Raising a lower bound a few operators at a time: 8 electrons in 6 orbitals of carbodiimide with its C–N3 bond stretched to 3.00 Å

Carbodiimide (CH₂N₂, SMILES N=C=N, with its heavy atoms numbered from the left), with its C–N3 bond stretched from 1.20 to 3.00 Å. Bond lengths in Å: N1–C 1.20. We keep 8 electrons in 6 atom-centred combinations of RHF/cc-pVDZ orbitals, and freeze the other 14. They are 1 = sp(C), 2 = sp(N3), 3 = sp(N1), 4 = p(C), 5 = p(N3), 6 = p′(N3).

Let a_p and b_p remove an up and a down electron from orbital p, and E_pq = a_p†a_q + b_p†b_q. Then H = Σ h_pq E_pq + ½ Σ (pq|rs) (E_pq E_rs − δ_qr E_ps) is defined by these rounded integrals, with h_pq = h_qp and (pq|rs) = (qp|rs) = (rs|pq). Any others are set to zero. That can drop small repulsion integrals. With that and the rounding, this H is only a model of the active space. Energies are in millihartree.
h11 = −2643, h22 = −3359, h33 = −2223, h44 = −2320, h55 = −2894, h66 = −2992, h12 = −8, h13 = 43, h14 = 4, h16 = 1, h23 = −1, h24 = 3, h25 = 2, h26 = −69, h34 = 139, h36 = 2, h45 = 1, h46 = 2
(11|11) = 646, (11|22) = 216, (11|33) = 291, (11|44) = 551, (11|55) = 197, (11|66) = 206, (22|22) = 760, (22|33) = 129, (22|44) = 182, (22|55) = 633, (22|66) = 666, (33|33) = 745, (33|44) = 367, (33|55) = 122, (33|66) = 124, (44|44) = 620, (44|55) = 168, (44|66) = 173, (55|55) = 669, (55|66) = 627, (66|66) = 730
(13|13) = 3, (14|14) = 85, (25|25) = 104, (26|26) = 113, (34|34) = 8, (56|56) = 35
(11|12) = −4, (11|13) = −7, (11|14) = −12, (11|16) = −2, (11|24) = 2, (11|26) = 24, (11|34) = 15, (22|12) = −2, (22|13) = −2, (22|14) = −8, (22|16) = −6, (22|34) = 3, (33|12) = −3, (33|13) = 7, (33|14) = 2, (33|26) = 8, (33|34) = 13, (33|45) = −2, (44|12) = −5, (44|13) = −4, (44|14) = 22, (44|16) = −3, (44|24) = 2, (44|26) = 17, (44|34) = 3, (44|45) = −3, (55|12) = −2, (55|13) = −2, (55|14) = −7, (55|16) = −7, (55|34) = 3, (55|45) = −2, (66|12) = −2, (66|13) = −2, (66|14) = −7, (66|16) = −9, (66|26) = 3, (66|34) = 3
(13|14) = 10, (14|25) = 4, (14|26) = −2, (14|34) = −9

E₀ is the lowest energy of this finite-basis H for 8 electrons with total spin 0. ⟨H⟩ is linear in the moments γ_pq = ⟨E_pq⟩ and Γ(pq|rs) = ⟨E_pq E_rs⟩ − δ_qr γ_ps, the spin-free one- and two-electron reduced density matrices (RDMs). As H is real, we can take the state to be real, with γ_pq = γ_qp and Γ(pq|rs) = Γ(rs|pq) = Γ(qp|sr). Minimizing ⟨H⟩ over all values of the moments that meet a chosen set of necessary conditions is a semidefinite program, and gives a lower bound (the variational 2-RDM method, or bootstrap).

Our operators are the excitations E_pq, the triplet excitations M_pq = √6 b_p†a_q, the singlet pairs S_pq = b_q a_p + b_p a_q, the triplet pairs T_pq = √6 a_q a_p, the hole pairs S† and T†, and c_p = √2 a_p and c†. The square roots only clear fractions. Averaging a state over all directions of its spin leaves γ and Γ unchanged, so we always do so, for trial states too. Then γ and Γ determine the averages of our operators' products. Normal ordering gives
⟨E_pq†E_rs⟩ = δ_pr γ_qs + Γ(qp|rs)
⟨S_pq†S_rs⟩ = Γ(pr|qs) + Γ(ps|qr)
For holes, add 2δ_pq w_rs + 2δ_rs w_pq − δ_ps w_rq − δ_rq w_ps to each Γ(pq|rs), where w = δ − γ.

The N-representability conditions that we impose are:
- Sum rules, two for the number of electrons and one for the total spin: Σ γ_pp = 8, Σ_r Γ(pq|rr) = 7γ_pq and Σ_r Γ(pr|rq) = −2γ_pq.
- Box bounds: 0 ≤ γ_pp ≤ 2, 0 ≤ Γ(pp|qq) ≤ 4, and any other γ is within ±1 and Γ within ±2.
- ⟨A†A⟩ ≥ 0 for each single operator A above.
- The square O†O has ⟨O†O⟩ ≥ 0 for every real combination O of the operators in a chosen basis, so that their moment matrix ⟨A†B⟩ is positive semidefinite. It has a block for each type of operator, and the constant 1 counts as type E. Complete blocks give the P (S, T), Q (S†, T†) and G (E, M) conditions.

This H is small enough to diagonalize, so we do that first. To make a trial state, we take the main kets of the exact lowest state, and optimize and round their amplitudes. This trial state, which we don't normalize, gives an upper bound. In its kets, pq creates the singlet pair a_p†b_q† + a_q†b_p†, and pp creates a_p†b_p†.
ψ = 100|11 22 33 55⟩ − 56|11 22 34 55⟩ − 49|11 22 33 66⟩ + 27|11 22 34 66⟩ + 16|11 22 44 55⟩ − 11|22 33 44 55⟩ − 8|11 22 44 66⟩ − 8|11 33 55 66⟩ + 6|16 22 33 55⟩ + 5|22 33 44 66⟩ + 4|11 34 55 66⟩ − 4|16 22 34 55⟩ + |11 22 33 45⟩ − |11 24 33 55⟩ − |11 44 55 66⟩ + |14 22 33 55⟩ + |16 22 44 55⟩ + |33 44 55 66⟩
Its energy is U ≈ −13522.710, and its correlation energy, counted from the determinant of its most occupied natural orbitals, is 42. The orbitals hold 1.98, 1.99, 1.59, 0.42, 1.62 and 0.39 electrons, each rounded separately. By the gap we mean U minus the lower bound, and by a gain or loss a rise or fall of the lower bound. We also solve with complete blocks beforehand, and use that bound and E₀ to judge our progress and decide when to stop.

We start from 72 operators, and add 12 by a quick search that, after each solve, takes the candidate with the highest estimated gain per operator. That gives this basis:
Complete blocks: M, S, T†
Block E: 1, E11, E33, E44, E55, E66
Block S†: S11†, S22†, S33†, S44†, S55†, S66†
The bound is then −13537.78.

At each step we look for single operators or small groups that would rule out the current minimizer, and shortlist them, mainly by cheap estimates that use ψ. We try each candidate by solving again, and keep the one that raises the bound most per operator. Those that we show or work through are picked afterwards: the winner, and a sample that favours large gains and violations. Choices are made before rounding, and ties or very near ties are broken arbitrarily. Gains, losses and computed bounds follow from the rounded gaps, so a very small gain or loss shows as zero. Moments, matrix entries, weights and other diagnostics are each rounded from unrounded values, so they can disagree in the last digits, or show as zero when small. Numbers are computed in floating point unless they are called proved. Proved bounds are rounded outwards, and the windows between them come from the printed numbers, as do percentages. By the minimizer we mean the optimal moments, taken near their analytic centre if they aren't unique.

The dual solution is a certificate: it writes ⟨H⟩ as the bound plus nonnegative terms, such as weighted squares. A term's slack is its value in ψ, so the slacks add up to the gap and show where the bound, or ψ, falls short. In a tight certificate, an operator's square can therefore have a large weight only if the operator nearly annihilates ψ. A certificate's split into squares isn't unique, so squares that we quote in different places can come from different splits. If a square averages to −v at the minimizer, forcing it up to zero should raise the bound by about kv²/2, where k is its stiffness. A new operator often gains more than that, since it allows other squares too. One extra solve gives the stiffness of every square: 1/k = gᵀ(∇²Φ)⁻¹g, where g is the gradient of that average with respect to the independent moments, and Φ = −μ Σ log det is the interior-point solver's barrier, summed over the blocks and scalar inequalities, at the central path's point with μ = gap/200.

Step 1. The gap is 15.07. We try 29 candidates, and show 7.
Terms with most slack, taking at most one from each block: the square of E44 + 0.85 E33 + 0.73 E11 − 2.88 + … with weight 314 has 4.6; the square of T14† + 0.4 T12† + 0.39 T13† − 0.29 T23† + … with weight 21 has 1.9.
The off-diagonal moments that lower the minimizer's energy most, relative to ψ, are Γ(25|52) = −1.68 (−1.61 in ψ; coefficient 104 in ⟨H⟩, counting every term with this moment), Γ(16|55) = 0.57 (0.20 in ψ; coefficient −14 in ⟨H⟩) and Γ(16|22) = 0.59 (0.20 in ψ; coefficient −12 in ⟨H⟩).
add | lowest eigenvector of the enlarged matrix | eigenvalue −v | eigenvector's square in ψ | k | kv²/2 | gain
E14, E56, E65 | 0.6 E56 − 0.5 E14 − 0.3 E44 + 0.3 E66 + … | −0.015 | 0.015 | 34 | <0.01 | 0.27
E26 | 0.8 E26 + 0.3 E44 − 0.3 E55 − 0.3 E66 + … | −0.049 | 0.048 | 720 | 0.86 | 1.08
E34 | 0.6 E34 − 0.5 E44 + 0.4 E55 + 0.3 E66 + … | −0.048 | 0.015 | 1600 | 1.8 | 3.35
E61 | 0.6 E55 + 0.5 E66 − 0.4 E44 − 0.1 E61 + … | −0.024 | 0.026 | 4600 | 1.3 | 5.55
S26† | 0.7 S26† + 0.4 S33† − 0.4 S55† − 0.3 S22† + … | −0.0093 | 0.00024 | 140 | 0.01 | 0.18
S34† | 0.8 S34† − 0.5 S44† − 0.3 S33† + 0.2 S55† + … | −0.028 | 0.0037 | 890 | 0.35 | 1.12
S56† | 0.7 S56† + 0.5 S55† − 0.3 S33† + 0.3 S66† + … | −0.017 | 0.0012 | 17 | <0.01 | 0.02
We keep E61, which moves an electron from sp(C) to p′(N3).

Step 2. The gap is 9.52. We try 29 candidates, and show 8.
Terms with most slack: the square of E44 + 0.88 E33 + 0.8 E11 − 3.13 + … with weight 315 has 1.9; the square of M64 + 0.56 M14 − 0.49 M24 + 0.45 M13 + … with weight 10 has 1.3; the square of T12† + 0.9 T36† − 0.68 T23† − 0.65 T14† + … with weight 5.7 has 0.9.
(a) The minimizer has γ44 = 0.455 (0.421 in ψ) and Γ(11|11) = 1.91 (1.97 in ψ). For A = S34†, B = S11† and C = S44†,
⟨A†A⟩ = 2 − γ33 − γ44 + Γ(33|44) + Γ(34|43) = 0.78
⟨A†B⟩ = 2Γ(13|14) = −0.156, ⟨B†B⟩ = 4 − 4γ11 + 2Γ(11|11) = 0.05
⟨A†C⟩ = −2γ34 + 2Γ(34|44) = 1.357, ⟨B†C⟩ = 2Γ(14|14) = −0.32, ⟨C†C⟩ = 4 − 4γ44 + 2Γ(44|44) = 2.26
So O = A − 0.7B − 0.7C has ⟨O†O⟩ = −0.083, against 0.011 in ψ.
Adding S34† would give the enlarged matrix the lowest eigenvalue −0.047, whose eigenvector's square has stiffness 360, which suggests a gain of 0.40. It gains 1.21.
(b) The minimizer has Γ(44|55) = 0.78 (0.68 in ψ) and Γ(34|55) = −1.31 (−1.26 in ψ; coefficient 6 in ⟨H⟩). For A = E34, B = E44, C = E55 and D = E66,
⟨A†A⟩ = γ44 + Γ(34|43) = 0.806
⟨A†B⟩ = Γ(34|44) = −0.095, ⟨B†B⟩ = γ44 + Γ(44|44) = 0.497
⟨A†C⟩ = Γ(34|55) = −1.311, ⟨B†C⟩ = Γ(44|55) = 0.779, ⟨C†C⟩ = γ55 + Γ(55|55) = 3.25
⟨A†D⟩ = Γ(34|66) = −0.267, ⟨B†D⟩ = Γ(44|66) = 0.216, ⟨C†D⟩ = Γ(55|66) = 0.120, ⟨D†D⟩ = γ66 + Γ(66|66) = 0.72
So O = A − 0.9B + 0.6C + 0.5D has ⟨O†O⟩ = −0.074, against 0.024 in ψ.
Adding E34 would give eigenvalue −0.046 and stiffness 900, so we expect 1.0. It gains 2.05.
Gains from other candidates: E13 → 0.31; E14 → 0.54; E16, E26 and E34 → 3.74; E26, E34 and E62 → 3.58; S12† → 0.08; S14† → 0.43.
We keep E34, which moves an electron from p(C) to sp(N1). The new certificate has E34 in the square of E44 − 0.91 E34 + 0.2 E33 − 2.29 + …, with weight 74, and its cross terms with E34 supply all of the coefficient 278 of γ34 in ⟨H⟩.

Step 3. The gap is 7.47. We try 25 candidates.
Off the diagonal, the energy is lowered most by Γ(25|52) = −1.65 (−1.61 in ψ; coefficient 104 in ⟨H⟩), Γ(26|26) = −0.155 (−0.122 in ψ; coefficient 113 in ⟨H⟩) and Γ(26|44) = −0.11 (0.00 in ψ; coefficient 34 in ⟨H⟩).
As a check, we then solve for each operator not yet in block E, with these gains: E12 → 0.53; E13 → 0.29; E14 → 0.27; E15 → 0.00; E16 → 0.65; E21 → 0.02; E22 → 0.00; E23 → 0.01; E24 → 0.01; E25 → 0.00; E26 → 1.11; E31 → 0.05; E32 → 0.04; E35 → 0.11; E36 → 0.00; E41 → 0.01; E42 → 0.09; E43 → 1.49; E45 → 0.17; E46 → 0.03; E51 → 0.01; E52 → 0.00; E53 → 0.01; E54 → 0.02; E56 → 0.01; E62 → 1.17; E63 → 0.12; E64 → 0.10; E65 → 0.00.
And for each not yet in block S†: S12† → 0.05; S13† → 0.43; S14† → 0.23; S15† → 0.01; S16† → 0.15; S23† → 0.02; S24† → 0.02; S25† → 0.01; S26† → 0.09; S34† → 0.35; S35† → 0.03; S36† → 0.09; S45† → 0.02; S46† → 0.11; S56† → 0.00.
The best of these is also the best of our candidates. We keep E43, which moves an electron from sp(N1) to p(C). The operator E43 + 2 E44 takes an electron from the antibonding combination of sp(N1) and p(C), φ3 + 2φ4 (where φ_p is orbital p), which holds only 0.03 electrons. So its square averages to only 0.27 in ψ, against 2.0 for E43 alone. The new certificate has E43 in the square of E44 + 0.75 E11 + 0.07 E43 − 2.83 + …, with weight 369.

Step 4. The gap is 5.98. We try 25 candidates, and show 9.
Terms with most slack: the square of M64 − 0.79 M24 + 0.66 M14 + 0.4 M63 + … with weight 6.8 has 1.0; the square of E44 + 0.87 E11 + 0.86 E33 − 3.11 + … with weight 260 has 0.8.
(a) The minimizer has γ44 = 0.445 (0.421 in ψ) and Γ(11|11) = 1.941 (1.972 in ψ). For A = S11†, B = S34† and C = S44†,
⟨A†A⟩ = 4 − 4γ11 + 2Γ(11|11) = 0.039
⟨A†B⟩ = 2Γ(13|14) = −0.139, ⟨B†B⟩ = 2 − γ33 − γ44 + Γ(33|44) + Γ(34|43) = 0.756
⟨A†C⟩ = 2Γ(14|14) = −0.301, ⟨B†C⟩ = −2γ34 + 2Γ(34|44) = 1.334, ⟨C†C⟩ = 4 − 4γ44 + 2Γ(44|44) = 2.32
So O = A − B + 0.7C has ⟨O†O⟩ = −0.079, against 0.0028 in ψ.
Adding S34† would give eigenvalue −0.035 and stiffness 600, so we expect 0.37. It gains 0.67.
(b) The minimizer has Γ(26|33) = 0.101 (0.00 in ψ; coefficient 16 in ⟨H⟩), γ66 = 0.363 (0.395 in ψ), γ11 = 1.96, γ33 = 1.58, Γ(11|11) = 1.94, Γ(11|26) = −0.021, Γ(11|33) = 3.11, Γ(26|62) = −0.346 and Γ(33|33) = 1.19. For O = E26 − 0.34 E33 + 0.3 E11,
⟨O†O⟩ = [γ66 + Γ(26|62)] + 0.1156[γ33 + Γ(33|33)] + 0.09[γ11 + Γ(11|11)] − 0.68Γ(26|33) + 0.6Γ(11|26) − 0.204Γ(11|33) = 0.017 + 0.320 + 0.351 − 0.069 − 0.013 − 0.634 = −0.028, against 0.048 in ψ.
Adding E26 would give eigenvalue −0.043 and stiffness 820, so we expect 0.76. It gains 0.84.
(c) The minimizer has γ55 = 1.66 (1.62 in ψ) and Γ(25|52) = −1.65 (−1.61 in ψ; coefficient 104 in ⟨H⟩). For A = S25† and B = S33†,
⟨A†A⟩ = 2 − γ22 − γ55 + Γ(22|55) + Γ(25|52) = 0
⟨A†B⟩ = 2Γ(23|53) = −0.0073, ⟨B†B⟩ = 4 − 4γ33 + 2Γ(33|33) = 0.05
So O = A + 0.1B has ⟨O†O⟩ = −0.0010, against 0.00062 in ψ.
Adding S25† would give eigenvalue −0.0075 and stiffness 320, so we expect 0.01. It gains 0.01.
Gains from other candidates: E14 → 0.30; E26 and E62 → 1.44; E45 → 0.26; E62 → 1.10; S13† → 0.36; S46† → 0.09.
We keep E62, which moves an electron from sp(N3) to p′(N3).

Step 5. The gap is 4.88. We try 28 candidates, and show 7.
Off the diagonal, the energy is lowered most by Γ(14|14) = −0.152 (−0.130 in ψ; coefficient 85 in ⟨H⟩), Γ(26|26) = −0.139 (−0.122 in ψ; coefficient 113 in ⟨H⟩), Γ(11|26) = −0.028 (0.000 in ψ; coefficient 48 in ⟨H⟩) and Γ(14|41) = −0.418 (−0.405 in ψ; coefficient 85 in ⟨H⟩).
The minimizer has Γ(11|11) = 1.941 (1.972 in ψ) and Γ(11|33) = 3.116 (3.149 in ψ). For A = S13†, B = S11† and C = S33†,
⟨A†A⟩ = 2 − γ11 − γ33 + Γ(11|33) + Γ(13|31) = 0.004
⟨A†B⟩ = −2γ13 + 2Γ(11|13) = 0.015, ⟨B†B⟩ = 4 − 4γ11 + 2Γ(11|11) = 0.040
⟨A†C⟩ = −2γ13 + 2Γ(13|33) = 0.016, ⟨B†C⟩ = 2Γ(13|13) = −0.046, ⟨C†C⟩ = 4 − 4γ33 + 2Γ(33|33) = 0.05
So O = A − 0.8B − 0.7C has ⟨O†O⟩ = −0.044, against 0.0034 in ψ.
Adding S13† would give eigenvalue −0.026 and stiffness 52, so we expect 0.02. It gains 0.37.
Other candidates:
add | eigenvector | −v | in ψ | k | kv²/2 | gain
E14, E56, E65 | 0.6 E56 − 0.5 E34 − 0.3 E14 − 0.3 E33 + … | −0.046 | 0.012 | 12 | 0.01 | 0.16
E16 | 0.5 E16 − 0.5 E44 + 0.4 E66 + 0.4 E55 + … | −0.017 | 0.0091 | 2400 | 0.35 | 0.71
E26 | 0.7 E26 − 0.4 E34 + 0.4 E44 − 0.2 E33 + … | −0.019 | 0.0047 | 1100 | 0.20 | 0.34
S25† | 0.7 S25† − 0.7 S11† − 0.1 S55† − 0.08 S44† + … | −0.010 | 0.0006 | 160 | 0.01 | 0.01
S34† | 0.6 S34† − 0.6 S11† − 0.4 S44† − 0.4 S33† + … | −0.033 | 0.0008 | 700 | 0.38 | 0.69
S35† | 0.9 S11† + 0.3 S35† + 0.2 S33† + 0.2 S55† + … | −0.0089 | 0.010 | 240 | 0.01 | 0.03
We keep E16, which moves an electron from p′(N3) to sp(C). Since E16 puts an electron into the nearly full sp(C), it nearly annihilates ψ, and its square averages to only 0.016 there. The new certificate has E16 in the square of E44 + 0.62 E11 − 0.06 E16 − 2.51 + …, with weight 318.

Step 6. The gap is 4.17. We try 28 candidates, and show 7.
Slack in each block or other part of the certificate, leaving out any that rounds to zero: single operators 0.26, E 1.20, M 1.31, S 0.32, S† 0.24, T† 0.84.
Terms with most slack: the square of E44 + 0.77 E33 + 0.75 E11 − 2.9 + … with weight 363 has 0.8; the square of M44 − 0.7 M11 + 0.37 M33 + 0.36 M43 + … with weight 20 has 0.45.
(a) The minimizer has Γ(14|65) = 0.059 (0.00 in ψ; coefficient 0 in ⟨H⟩), Γ(14|56) = 0.04 (0.00 in ψ; coefficient 0 in ⟨H⟩), γ44 = 0.43, γ55 = 1.63, γ66 = 0.39, Γ(14|41) = −0.41, Γ(56|56) = −0.75 and Γ(56|65) = −0.032. For O = E14 − E56 − 0.5 E65,
⟨O†O⟩ = [γ44 + Γ(14|41)] + [γ66 + Γ(56|65)] + 0.25[γ55 + Γ(56|65)] − 2Γ(14|65) − Γ(14|56) + Γ(56|56) = 0.020 + 0.358 + 0.400 − 0.118 − 0.040 − 0.750 = −0.130, against 0.018 in ψ.
Adding E14, E56 and E65 would give eigenvalue −0.076 and stiffness 11, so we expect 0.03. They gain 0.11, and separately they gain 0.05, 0.01 and 0.00.
(b) The minimizer has Γ(14|14) = −0.150 (−0.130 in ψ; coefficient 85 in ⟨H⟩) and Γ(11|11) = 1.952 (1.972 in ψ). For A = S11†, B = S34† and C = S44†,
⟨A†A⟩ = 4 − 4γ11 + 2Γ(11|11) = 0.038
⟨A†B⟩ = 2Γ(13|14) = −0.144, ⟨B†B⟩ = 2 − γ33 − γ44 + Γ(33|44) + Γ(34|43) = 0.744
⟨A†C⟩ = 2Γ(14|14) = −0.301, ⟨B†C⟩ = −2γ34 + 2Γ(34|44) = 1.333, ⟨C†C⟩ = 4 − 4γ44 + 2Γ(44|44) = 2.37
So O = A − B + 0.7C has ⟨O†O⟩ = −0.056, against 0.0028 in ψ.
Adding S34† would give eigenvalue −0.028 and stiffness 730, so we expect 0.29. It gains 0.53.
Gains from other candidates: E26 → 0.35; S14† → 0.10; S15† → 0.01; S36† → 0.03; S56† → 0.00.
We keep S34†, which puts a singlet pair into sp(N1) and p(C). The operator S34† − 0.5 S44† puts an electron into the bonding combination of sp(N1) and p(C), φ3 − 0.5φ4, which already holds 1.98 electrons. So its square averages to only 0.0085 in ψ, against 0.75 for S34† alone. The new certificate has S34† in the square of S34† − 0.97 S33† − 0.5 S11† − 0.47 S44† + …, with weight 20, and its cross terms with S34† supply 113 of the coefficient 278 of γ34 in ⟨H⟩.

Step 7. The gap is 3.64. We try 29 candidates, and show 9.
(a) The minimizer has Γ(14|26) = 0.154 (0.00 in ψ; coefficient −4 in ⟨H⟩), γ11 = 1.97, γ44 = 0.428, γ66 = 0.390, Γ(14|14) = −0.145, Γ(14|41) = −0.409, Γ(14|62) = 0.002 and Γ(26|62) = −0.376. For O = E26 − 0.8 E14 − 0.2 E41,
⟨O†O⟩ = [γ66 + Γ(26|62)] + 0.64[γ44 + Γ(14|41)] + 0.04[γ11 + Γ(14|41)] − 1.6Γ(14|62) − 0.4Γ(14|26) + 0.32Γ(14|14) = 0.014 + 0.012 + 0.062 − 0.003 − 0.062 − 0.046 = −0.023, against 0.041 in ψ.
Adding E14, E26 and E41 would give eigenvalue −0.046 and stiffness 290, so we expect 0.31. They gain 0.83, and separately they gain 0.07, 0.35 and 0.03.
(b) The minimizer has Γ(26|33) = 0.018 (0.000 in ψ; coefficient 16 in ⟨H⟩) and γ66 = 0.390 (0.395 in ψ). For A = E26, B = E34, C = E33 and D = E62,
⟨A†A⟩ = γ66 + Γ(26|62) = 0.0135
⟨A†B⟩ = Γ(26|43) = 0.0019, ⟨B†B⟩ = γ44 + Γ(34|43) = 0.777
⟨A†C⟩ = Γ(26|33) = 0.018, ⟨B†C⟩ = γ34 + Γ(33|34) = −1.440, ⟨C†C⟩ = γ33 + Γ(33|33) = 2.81
⟨A†D⟩ = Γ(26|26) = −0.143, ⟨B†D⟩ = Γ(26|34) = 0.031, ⟨C†D⟩ = Γ(26|33) = 0.02, ⟨D†D⟩ = γ22 + Γ(26|62) = 1.61
So O = A − 0.34B − 0.18C + 0.1D has ⟨O†O⟩ = −0.0050, against 0.0047 in ψ.
Adding E26 would give eigenvalue −0.019 and stiffness 860, so we expect 0.16. It gains 0.35.
Gains from other candidates: E14, E41 and E52 → 0.61; E14, E56 and E65 → 0.13; E56 → 0.01; E56 and E65 → 0.01; S24† → 0.01; S25† → 0.01; S26† → 0.05.
We keep E26, which moves an electron from p′(N3) to sp(N3). To see why E26 and E62 go together, note that E26|11 33 55 66⟩ = E62|11 22 33 55⟩. These kets have amplitudes −8 and 100 in ψ, so they cancel in E26 + 0.08 E62. Its square averages to 0.00010 in ψ, against 0.0094 for E26 alone. The new certificate has E26 in the square of E26 + 0.33 E11 + 0.09 E62 − 1.12 + …, with weight 71, and its cross terms with E26 supply 46 of the coefficient 48 of Γ(11|26) in ⟨H⟩.

Step 8. The gap is 3.29. We try 29 candidates.
Off the diagonal, the energy is lowered most by Γ(26|26) = −0.141 (−0.122 in ψ; coefficient 113 in ⟨H⟩), Γ(14|14) = −0.142 (−0.130 in ψ; coefficient 85 in ⟨H⟩), Γ(14|26) = 0.16 (0.00 in ψ; coefficient −4 in ⟨H⟩) and Γ(14|25) = −0.08 (0.00 in ψ; coefficient 8 in ⟨H⟩).
As a check, we then solve for each operator not yet in block E, with these gains: E12 → 0.01; E13 → 0.06; E14 → 0.23; E15 → 0.01; E21 → 0.05; E22 → 0.00; E23 → 0.01; E24 → 0.01; E25 → 0.01; E31 → 0.24; E32 → 0.02; E35 → 0.09; E36 → 0.05; E41 → 0.31; E42 → 0.05; E45 → 0.23; E46 → 0.08; E51 → 0.01; E52 → 0.01; E53 → 0.01; E54 → 0.01; E56 → 0.01; E63 → 0.01; E64 → 0.01; E65 → 0.01.
And for each not yet in block S†: S12† → 0.01; S13† → 0.17; S14† → 0.20; S15† → 0.01; S16† → 0.03; S23† → 0.01; S24† → 0.01; S25† → 0.01; S26† → 0.01; S35† → 0.02; S36† → 0.03; S45† → 0.01; S46† → 0.04; S56† → 0.00.
The best of these is also the best of our candidates. We keep E41, which moves an electron from sp(C) to p(C).

Step 9. The gap is 2.975. We try 30 candidates, and show 7.
Slack by part: single operators 0.22, E 0.96, M 0.88, S 0.29, S† 0.13, T† 0.50.
Terms with most slack: the square of E44 + 0.9 E33 + 0.87 E11 − 3.25 + … with weight 291 has 0.7; the square of M44 − 0.67 M11 + 0.5 M33 + 0.29 M43 + … with weight 32 has 0.34; the square of T12† − 0.34 T25† + 0.23 T16† + 0.17 T45† + … with weight 10 has 0.23.
add | eigenvector | −v | in ψ | k | kv²/2 | gain
E13, E14, E52 | 0.8 E14 + 0.4 E13 − 0.2 E26 + 0.2 E52 + … | −0.031 | 0.023 | 560 | 0.27 | 0.550
E14 | 0.7 E14 − 0.6 E26 + 0.3 E44 − 0.2 E66 + … | −0.0084 | 0.0049 | 1200 | 0.042 | 0.168
E14, E56, E65 | 0.8 E14 − 0.5 E56 − 0.3 E65 + 0.1 E33 + … | −0.040 | 0.0074 | 13 | 0.010 | 0.181
E23 | 0.7 E34 + 0.5 E33 − 0.2 E23 − 0.4 + … | −0.00035 | 0.0024 | 20000 | 0.001 | 0.005
E45 | 0.5 E44 − 0.4 E66 − 0.04 E45 − 0.5 + … | −0.0011 | 0.0066 | 20000 | 0.012 | 0.213
S13† | 0.7 S13† − 0.5 S55† − 0.4 S11† − 0.2 S66† + … | −0.014 | 0.0009 | 16 | 0.002 | 0.143
S46† | 0.9 S11† + 0.3 S34† − 0.3 S55† + 0.05 S46† + … | −0.0025 | 0.0034 | 3300 | 0.010 | 0.041
We keep E45, which moves an electron from p(N3) to p(C).

In tables, O combines the new operators, and perhaps some already in the basis, so that its square has a negative average at the minimizer.

Steps 10 to 18, showing only what we keep:
step | gap | add | O | ⟨O†O⟩ | in ψ | gain
10 | 2.762 | E14, E52 | E14 + 0.2 E52 + 0.1 E41 | −0.018 | 0.021 | 0.397
11 | 2.365 | E31 | E14 + 0.45 E31 − 0.13 E41 + 0.1 E52 | −0.0031 | 0.0059 | 0.223
12 | 2.142 | E42 | (no short one found with round coefficients and a sizeable violation) | – | – | 0.120
13 | 2.022 | E25 | E14 + 0.9 E25 + 0.2 E31 | −0.028 | 0.011 | 0.098
14 | 1.924 | E64 | E14 + 0.44 E31 − 0.13 E41 + 0.1 E64 + 0.06 E52 | −0.0013 | 0.0019 | 0.081
15 | 1.843 | E13 | E13 − E25 − 0.6 E31 + 0.35 E41 + 0.2 E52 − 0.1 E64 | −0.013 | 0.0021 | 0.073
16 | 1.770 | E63 | E14 + 0.8 E13 + 0.4 E64 + 0.25 E63 + 0.13 E41 | −0.0042 | 0.0060 | 0.072
17 | 1.698 | S14† | S14† + S22† + 0.1 S66† | −0.014 | 0.0070 | 0.038
18 | 1.660 | S46† | S14† + 0.05 S46† | −0.0018 | 0.00044 | 0.131

With 19 operators added, the bound is −13524.239 and the gap is 1.529. We stop here, because little is left to gain in this way.

To judge what completing one block would gain, we can add up kv²/2 over the negative eigenvectors that it would have at the last minimizer:
block | lowest eigenvalue | Σ kv²/2 | gain
E | −0.014 | 0.027 | 0.205
S† | −0.025 | 0.047 | 0.159
T | 0.036 | 0 | 0.000
Completing every block, which gives all of P, Q and G, would leave a gap of 1.205. Adding the T1 and T2 conditions as well, ⟨O†O + OO†⟩ ≥ 0 for every cubic O, would leave 0.358.

The sum-of-squares certificate for the conditions that we chose, rounded to rational numbers and verified in exact arithmetic, proves E₀ ≥ −13524.240. These are some of its main squares:
weight | operator | slack
407 | E44 + 0.8 E11 + 0.7 E33 − 3.16 + … | 0.39
139 | S22† + 0.19 S55† + 0.18 S66† + … | 0.03
105 | E33 + 0.93 E34 + 0.44 E11 − 1.84 + … | 0.20
42 | E13 − 0.82 E31 + 0.45 E41 + 0.08 E63 + … | 0.03
32 | S44 + 0.93 S34 + 0.36 S33 + 0.11 S11 + … | 0.08
11 | M44 + 0.66 M33 − 0.36 M31 + 0.35 M14 + … | 0.03
The sum E33 + E44 counts the electrons in sp(N1) and p(C) together, and that number fluctuates much less than its parts: its variance is 0.028 in ψ, against 0.29 for E44 alone.

With the trial state, we have proved −13524.240 ≤ E₀ ≤ −13522.709, a window of 1.531, or 3.6% of ψ's correlation energy. Our earlier diagonalization gave E₀ ≈ −13523.061, so the lower bound is off by 1.179 and the upper by 0.352.